Local energies for the Bose–Hubbard model on a square with a triangular roof

The bonds ⟨ij⟩ are 1–2, 1–4, 1–5, 2–3, 2–5, 3–4. N bosons have H = −Σ t(bᵢ†bⱼ + bⱼ†bᵢ) + Σ U nᵢ(nᵢ − 1)/2. Enclose the lowest eigenvalue E₀ for
  (a) N = 2; t = 2; U = −1
  (b) N = 2; t = 2 on 1–2, 1–5, 2–5 and 3 elsewhere; U = 4 on site 5 and 1 elsewhere
  (c) N = 2; t = 1; U = 8

Bounds are rounded outwards (lower ones down, upper ones up). Percentages come from the rounded numbers as printed.

(a) Use the symmetric wavefunction ψ of the N positions, labelled by the sites' occupations. A hop from a site with n bosons then carries a factor n. No off-diagonal element is positive, so by Perron–Frobenius some ground state is nonnegative and has every symmetry. Up to the site permutation (1 2)(3 4), the amplitudes (with their weights) are ψ₁ on 20000 (2), ψ₂ on 11000 (2), ψ₃ on 10100 (4), ψ₄ on 10010 (4), ψ₅ on 10001 (4), ψ₆ on 00200 (2), ψ₇ on 00110 (2), ψ₈ on 00101 (4), ψ₉ on 00002 (1). The weight w counts the configurations that share an amplitude, times N!/Π nᵢ!. H is symmetric for the squared norm Σ wψ², and ⟨H⟩ = Σ wψ(Hψ)/Σ wψ². On the amplitudes, H acts as
  (Hψ)₁ = −ψ₁ − 4ψ₂ − 4ψ₄ − 4ψ₅
  (Hψ)₂ = −4ψ₁ − 4ψ₃ − 4ψ₅
  (Hψ)₃ = −2ψ₂ − 4ψ₄ − 2ψ₇ − 2ψ₈
  (Hψ)₄ = −2ψ₁ − 4ψ₃ − 2ψ₆ − 2ψ₈
  (Hψ)₅ = −2ψ₁ − 2ψ₂ − 2ψ₅ − 2ψ₈ − 2ψ₉
  (Hψ)₆ = −4ψ₄ − ψ₆ − 4ψ₇
  (Hψ)₇ = −4ψ₃ − 4ψ₆
  (Hψ)₈ = −2ψ₃ − 2ψ₄ − 2ψ₅ − 2ψ₈
  (Hψ)₉ = −8ψ₅ − ψ₉
The row sums are −13, −12, −10, −10, −10, −9, −8, −8, −9, so E₀ ≥ −13 (Gershgorin).

For any positive ψ, the lowest level is a weighted average of the entry-by-entry ratios Hψ/ψ, as the overlap of ψ with that nonnegative ground state shows. So the least ratio is a lower bound (Barta), while ⟨H⟩ is an upper bound. ψ = (4, 4, 3, 3, 3, 2, 2, 2, 3) gives Hψ = (−44, −40, −28, −28, −32, −22, −20, −22, −27), with ratios of about −11, −10, −9.33, −9.33, −10.67, −11, −10, −11, −9. The least gives E₀ ≥ −11, and ⟨H⟩ = (−352 − 320 − 336 − 336 − 384 − 88 − 80 − 176 − 81)/(32 + 32 + 36 + 36 + 36 + 8 + 8 + 16 + 9) = −2153/213 ≤ −10.1079.

ψ = (16, 15, 10, 10, 12, 8, 7, 8, 11) gives Hψ = (−164, −152, −100, −104, −124, −76, −72, −80, −107), with ratios of about −10.25, −10.13, −10, −10.4, −10.33, −9.5, −10.29, −10, −9.73. The least gives E₀ ≥ −52/5 = −10.4, and ⟨H⟩ = (−5248 − 4560 − 4000 − 4160 − 5952 − 1216 − 1008 − 2560 − 1177)/(512 + 450 + 400 + 400 + 576 + 128 + 98 + 256 + 121) ≤ −10.1601.

Hence −10.4 ≤ E₀ ≤ −10.1601, a gap of 2.6% of the trial energy's depth below the best unsymmetrized configuration (at −1). Numerically (uncertified) E₀ ≈ −10.1647, so the lower bound has 98% of the slack.

(b) Now
  (Hψ)₁ = ψ₁ − 4ψ₂ − 6ψ₄ − 4ψ₅
  (Hψ)₂ = −4ψ₁ − 6ψ₃ − 4ψ₅
  (Hψ)₃ = −3ψ₂ − 5ψ₄ − 3ψ₇ − 2ψ₈
  (Hψ)₄ = −3ψ₁ − 5ψ₃ − 3ψ₆ − 2ψ₈
  (Hψ)₅ = −2ψ₁ − 2ψ₂ − 2ψ₅ − 3ψ₈ − 2ψ₉
  (Hψ)₆ = −6ψ₄ + ψ₆ − 6ψ₇
  (Hψ)₇ = −6ψ₃ − 6ψ₆
  (Hψ)₈ = −2ψ₃ − 2ψ₄ − 3ψ₅ − 3ψ₈
  (Hψ)₉ = −8ψ₅ + 4ψ₉
The row sums are −13, −14, −13, −13, −11, −11, −12, −10, −4, so E₀ ≥ −14.

ψ = (3, 3, 3, 3, 2, 3, 3, 2, 1) gives Hψ = (−35, −38, −37, −37, −24, −33, −36, −24, −12), with ratios of about −11.67, −12.67, −12.33, −12.33, −12, −11, −12, −12, −12. The least gives E₀ ≥ −38/3 ≥ −12.6667, and ⟨H⟩ = (−210 − 228 − 444 − 444 − 192 − 198 − 216 − 192 − 12)/(18 + 18 + 36 + 36 + 16 + 18 + 18 + 16 + 1) = −712/59 ≤ −12.0677.

ψ = (18, 19, 18, 18, 12, 16, 17, 12, 6) gives Hψ = (−214, −228, −222, −216, −146, −194, −204, −144, −72), with ratios of about −11.89, −12, −12.33, −12, −12.17, −12.125, −12, −12, −12. The least gives E₀ ≥ −37/3 ≥ −12.3334, and ⟨H⟩ = (−7704 − 8664 − 15984 − 15552 − 7008 − 6208 − 6936 − 6912 − 432)/(648 + 722 + 1296 + 1296 + 576 + 512 + 578 + 576 + 36) = −145/12 ≤ −12.0833.

Hence −12.3334 ≤ E₀ ≤ −12.0833, a gap of 2.1% of the trial energy's depth below the best unsymmetrized configuration (at 0). Numerically E₀ ≈ −12.0848, so the lower bound has over 99% of the slack.

(c) Now
  (Hψ)₁ = 8ψ₁ − 2ψ₂ − 2ψ₄ − 2ψ₅
  (Hψ)₂ = −2ψ₁ − 2ψ₃ − 2ψ₅
  (Hψ)₃ = −ψ₂ − 2ψ₄ − ψ₇ − ψ₈
  (Hψ)₄ = −ψ₁ − 2ψ₃ − ψ₆ − ψ₈
  (Hψ)₅ = −ψ₁ − ψ₂ − ψ₅ − ψ₈ − ψ₉
  (Hψ)₆ = −2ψ₄ + 8ψ₆ − 2ψ₇
  (Hψ)₇ = −2ψ₃ − 2ψ₆
  (Hψ)₈ = −ψ₃ − ψ₄ − ψ₅ − ψ₈
  (Hψ)₉ = −4ψ₅ + 8ψ₉
The row sums are 2, −6, −5, −5, −5, 4, −4, −4, 4, so E₀ ≥ −6.

ψ = (2, 4, 4, 3, 3, 1, 3, 3, 1) gives Hψ = (−4, −18, −16, −14, −13, −4, −10, −13, −4), with ratios of about −2, −4.5, −4, −4.67, −4.33, −4, −3.33, −4.33, −4. The least gives E₀ ≥ −14/3 ≥ −4.6667, and ⟨H⟩ = (−16 − 144 − 256 − 168 − 156 − 8 − 60 − 156 − 4)/(8 + 32 + 64 + 36 + 36 + 2 + 18 + 36 + 1) = −968/233 ≤ −4.1545.

ψ = (6, 14, 13, 11, 11, 4, 8, 11, 4) gives Hψ = (−24, −60, −55, −47, −46, −6, −34, −46, −12), with ratios of about −4, −4.29, −4.23, −4.27, −4.18, −1.5, −4.25, −4.18, −3. The least gives E₀ ≥ −30/7 ≥ −4.2858, and ⟨H⟩ = (−288 − 1680 − 2860 − 2068 − 2024 − 48 − 544 − 2024 − 48)/(72 + 392 + 676 + 484 + 484 + 32 + 128 + 484 + 16) = −724/173 ≤ −4.1849.

Hence −4.2858 ≤ E₀ ≤ −4.1849, a gap of 2.4% of the trial energy's depth below the best unsymmetrized configuration (at 0). Numerically E₀ ≈ −4.1933, so the lower bound has 92% of the slack.